Metropolis dynamics of an Ising chain with a three-spin coupling

Each site of an infinite chain has a spin + or −. A configuration's weight has a factor 3 for each triple of consecutive spins whose product is +, 2 for each pair of equal neighbours and 1/2 for each + spin. Each site flips at the rate min(1, new weight/old weight). Bound the generator's gap Δ in equilibrium.

All bounds are rounded outwards (lower ones down, upper ones up). The percentage width comes from the printed bounds.

Minus the generator is H = Σhᵢ, where hᵢ flips site i (the dot), and is a projector times the sum g of its two rates:
context | + → − | − → + | g
++·++ | 1/54 | 1 | 55/54
++·+− −+·++ | 1/6 | 1 | 7/6
++·−+ +−·++ −+·−− −−·+− | 1 | 1/6 | 7/6
++·−− −−·++ | 2/3 | 1 | 5/3
+−·+− −+·−+ | 1 | 1/54 | 55/54
+−·−+ | 1 | 1/24 | 25/24
+−·−− −−·−+ | 1 | 3/8 | 11/8
−+·+− | 1 | 2/3 | 5/3
−−·−− | 8/27 | 1 | 35/27

Path coupling gives Δ ≥ κ if a one-site difference between two copies always heals faster, by κ, than it spreads. It spreads to a neighbour at the difference of that neighbour's two flip rates. The worst contexts, one for each net rate:
context | healing rate | spreading rates at offsets −2,−1,1,2 | net
−+++·−+−− | 7/6 | 5/6, 1/2, 53/54, 19/27 | −50/27
++++·+++− | 55/54 | 4/27, 53/54, 53/54, 5/6 | −52/27
−+++·++−− | 55/54 | 5/6, 53/54, 5/6, 1/3 | −53/27
−−+−·+−−− | 55/54 | 19/27, 53/54, 19/27, 5/6 | −119/54
−+++·+++− | 55/54 | 5/6, 53/54, 53/54, 5/6 | −47/18
So it fails.

On 2 free sites (in parentheses) between fixed ones, the slowest blocks of H are
++(++,+−,−+,−−)++ (and 1 more with this spectrum): [[2,−1,−1,0], [−54,108,0,−54], [−54,0,108,−54], [0,−9,−9,18]]/54, characteristic polynomial x(x − 2)(81x² − 192x + 31), eigenvalues 0, (32 − √745)/27, 2, (32 + √745)/27
++(++,+−,−+,−−)+− (and 1 more with this spectrum): [[10,−9,−1,0], [−54,108,0,−54], [−54,0,108,−54], [0,−9,−1,10]]/54, eigenvalues 0, 5/27, 2, 59/27
+−(++,+−,−+,−−)−− (and 1 more with this spectrum): [[432,−216,−216,0], [−36,252,0,−216], [−4,0,68,−64], [0,−81,−216,297]]/216, characteristic polynomial x(2592x³ − 12588x² + 18820x − 8239), eigenvalues 0, 0.777, 1.78, 2.30
−−(++,+−,−+,−−)−−: [[108,−54,−54,0], [−9,25,0,−16], [−9,0,25,−16], [0,−54,−54,108]]/54, eigenvalues 0, 25/54, 2, 133/54

On 3 free sites, the slowest blocks of H are
++(+++,++−,+−+,+−−,−++,−+−,−−+,−−−)++: [[12,−4,−4,0,−4,0,0,0], [−216,468,0,−216,0,−36,0,0], [−216,0,648,−216,0,0,−216,0], [0,−36,−36,216,0,0,0,−144], [−216,0,0,0,468,−36,−216,0], [0,−216,0,0,−216,648,0,−216], [0,0,−36,0,−36,0,216,−144], [0,0,0,−216,0,−9,−216,441]]/216, eigenvalues 0, 0.132, (19 − √73)/12, 1.94, (19 + √73)/12, …
++(+++,++−,+−+,+−−,−++,−+−,−−+,−−−)+− (and 1 more with this spectrum): [[44,−36,−4,0,−4,0,0,0], [−216,468,0,−216,0,−36,0,0], [−216,0,648,−216,0,0,−216,0], [0,−36,−4,184,0,0,0,−144], [−216,0,0,0,648,−216,−216,0], [0,−216,0,0,−144,576,0,−216], [0,0,−36,0,−36,0,288,−216], [0,0,0,−216,0,−9,−36,261]]/216, eigenvalues 0, 0.167, 1.08, 1.81, 1.95, …

The transfer matrix on ++, +−, −+, −− is [[6,2,0,0], [0,0,1,12], [2,6,0,0], [0,0,3,4]]/2. From 2x⁴ − 10x³ + 9x² − 40x + 128 = 0 its top eigenvalue is 4.198, with left vector (1, 1.094, 1.198, 2.987) and right (1, 1.198, 1.094, 0.7468). Unrounded, these give P(+++) = 0.122, P(++−) = 0.0488, P(+−+) = 0.0244, P(+−−) = 0.200, P(−++) = 0.0488, P(−+−) = 0.175, P(−−+) = 0.200, P(−−−) = 0.182, which add up to 1 before rounding.

Upper bounds. A test function Σₓe^(ikx)uₓ gives Δ ≤ f/S, its Dirichlet form over its variance, per site. Below, [w] is 1 where the string w occurs and 0 elsewhere. For u = [++++] at k = 0, f sums probability × rate × |change|² over one direction of each move that contributes: +++(−→+)+++ 0.000590 × 1 × 16; +++(−→+)++− 0.000236 × 1 × 9; +++(−→+)+− 0.00297 × 1 × 4; +++(−→+)−+ 0.0163 × 1/6 × 1; +++(−→+)−− 0.0148 × 1 × 1; −++(−→+)+++ 0.000236 × 1 × 9; −++(−→+)++− 0.0000940 × 1 × 4; −++(−→+)+− 0.00118 × 1 × 1; −+(−→+)+++ 0.00297 × 1 × 4; −+(−→+)++− 0.00118 × 1 × 1; +−(−→+)+++ 0.0163 × 1/6 × 1; −−(−→+)+++ 0.0148 × 1 × 1. S is the Fourier sum of the covariances at all distances, and both come from unrounded values. The best few distinct bounds from each length of string, with k the best multiple of π/2 or π/3 for each u:
u | mean | covariance at distance 0, 1, … | k | S | f | Δ ≤
spin | −0.210 | 0.956, 0.0599, −0.0376 | 0 | 1.58 | 0.694 | 0.440
[++] | 0.171 | 0.142, 0.0929, 0.0581 | 0 | 0.6287 | 0.1544 | 0.246
[−−] | 0.381 | 0.236, 0.0363, −0.0588 | 2π/3 | 0.3246 | 0.1541 | 0.475
[+++] | 0.122 | 0.107, 0.0724, 0.0475 | 0 | 0.5007 | 0.1025 | 0.205
[−+−] | 0.175 | 0.145, −0.0307, −0.0158 | 2π/3 | 0.27409 | 0.12335 | 0.451
[++++] | 0.0873 | 0.0797, 0.0548, 0.0370, 0.0242 | 0 | 0.390 | 0.0752 | 0.193
Optimizing u on 3, 4, 5, 7, 9 sites (4, 8, 16, 64, 256 parameters, 0.6 s) gives Δ ≤ 0.185, 0.162, 0.155, 0.147, 0.144 at k = 0.

Lower bounds. Let εₘ be the least nonzero level of m consecutive terms with the worst fixed boundary. Terms more than 2 apart commute, so their products are ≥ 0, and ‖h‖ ≤ 5/3. Squaring the block and adding its translates, as Knabe did, then gives Δ ≥ (mεₘ − 2² × 5/3)/(m − 2), which no length below makes positive. More flexibly, a semidefinite program makes Σᵢⱼhᵢhⱼ/(m − |i − j|) − γΣhᵢ/m + Y⊗1 − 1⊗Y ≥ 0 on the block, where Y acts on the excited states of m − 1 terms, within each class of strings that they connect. Over all translates Y cancels and only distant products are missing, so H² ≥ γH and Δ ≥ γ.
m | largest matrix | εₘ ≥ | that boundary | unknowns in Y | γ | seconds
3 | 8 | 0.1317 | ++…++ | 96 | fails (≈ −0.034) | 0.04
4 | 16 | 0.1180 | ++…++ | 448 | 0.0652 | 0.2
5 | 32 | 0.1064 | ++…++ | 1920 | 0.0840 | 3
6 | 64 | 0.1008 | ++…++ | 7936 | 0.0985 | 104
7 | 128 | 0.0993 | ++…++ | – | not run | 0.1
8 | 256 | 0.0992 | ++…++ | – | not run | 0.5

What mattered at m = 5. Each version of that inequality is limited by a worst block state (uncertified), whose products at distance 0, 1, … add up to about the best γ, in units of its energy.
version | % of its energy in the leading contexts | products by distance | γ
Y = 0 | ++·++: 18, ++·−+: 16, +−·++: 16, ++·+−: 15, the rest: 35 | 1.195, −1.129, −0.226, 0.023, 0.006 | none
no products beyond distance 2 | ++·++: 19, ++·−+: 13, +−·++: 13, ++·+−: 12, the rest: 43 | 1.2521, −0.9156, −0.3182 | 0.0182
full | ++·++: 46, ++·−+: 14, +−·++: 14, ++·+−: 6, the rest: 20 | 1.1583, −1.0860, −0.0357, 0.0349, 0.0125 | 0.0840

So 0.0985 ≤ Δ ≤ 0.144, a width of 32% of the upper bound.